A one-dimensional complex A₂B with contact forces

The real line holds two bosons A of mass 1 and charge −1 and one particle B of mass 3 and charge 4. H = Σpᵢ²/2mᵢ + Σgᵢⱼδ(xᵢ − xⱼ) over three pairs (ħ = 1), with the charges' products g(AA) = 1 and g(AB) = −4. Is A₂B stable, and where is the bottom E of its spectrum?

Decimal bounds, including those on the margin of stability, are rounded outwards (lower ones down, upper ones up). Percentages come from the printed bounds.

A pair of reduced mass μ has the cusp exp(−κ|x|), with κ = −μg: κ(AA) = −1 × 1/2 = −1/2 and κ(AB) = 4 × 3/4 = 3. So AB is bound at −½ × 3 × 4 = −6.

Hall–Post: the internal kinetic energy is the sum of the pairs' relative ones with weights (mᵢ + mⱼ)/5, and each weight divides that pair's energy. Dropping the AA repulsion leaves E ≥ −2 × 6/(4/5) = −15.

Barta: E is at least the least Hψ/ψ of any positive ψ. The product ψ of the three cusps cancels every δ, and decays in each gap at the rate a = Σκ of the pairs spanning it. With vᵢ = −∂ᵢ ln ψ/mᵢ, the two orderings up to reflection have
ordering | a | v | Hψ/ψ = −Σ½mv² | probability
AAB | 5/2, 6 | −5/2, −7/2, 2 | −25/8 − 49/8 − 6 = −61/4 | 5/11
ABA | 5/2, 5/2 | −5/2, 0, 5/2 | −25/8 − 25/8 = −25/4 | 6/11
The least value, in AAB, proves E ≥ −61/4 = −15.2500. The probabilities go as 1/Πa, halved for ABA with no separate mirror image, and averaging gives E ≤ −455/44 ≤ −10.3409.

The v need not be a gradient. Squaring ∂ᵢ + mᵢvᵢ proves E ≥ −max Σ½mv² whenever the separation speeds of two neighbours, before and after their exchange, add up to at least −2g: −2 for AA and 8 for AB. The optimum rounds to this, with v reversed and negated in mirror images.
ordering | v | Σ½mv²
AAB | −2.02, −3.02, 1.68 | 10.834
ABA | −3.3, 0, 3.3 | 10.89
In AAB, for instance, AA has 2 × (−1) = −2 and AB has 4.7 + 3.3 = 8 with ABA. Hence E ≥ −10.89.

For an upper bound, let the rate in a gap depend freely on the two groups that it separates: a = 2.8 for A–AB and 5.6 for B–A₂.
ordering | probability | v | Σ½mv² | contacts Σga
AAB | 0.5000 | −2.8, −2.8, 28/15 | 13.07 | 2.8 − 22.4 = −19.6
ABA | 0.5000 | −2.8, 0, 2.8 | 7.840 | −11.2 − 11.2 = −22.4
The unrounded entries give E ≤ −10.5466, and sums of 3, 8 and 24 such functions, with identical particles told apart and then symmetrized, give −10.6302, −10.6498 and −10.6539 (0.83 s).

Against E ≤ −10.6539, relative gaps are 41% for Hall–Post, 43% for Barta and 1.9% for the unrounded v, whose bound is −10.8583 (6 ms). Dropping the AA repulsion lowers that to −12.194. Uncertified, the optimum's multipliers (and the trial state) give probability 0.566 (0.522) to AAB and 0.434 (0.478) to ABA, while ⟨δ⟩ is 1.15 (1.32) for AA and 2.86 (2.83) for AB.

Thresholds are −6 for A + AB and 0 for B + A₂. So A₂B is stable, by at least 4.6539 and at most 4.8583, against A + AB.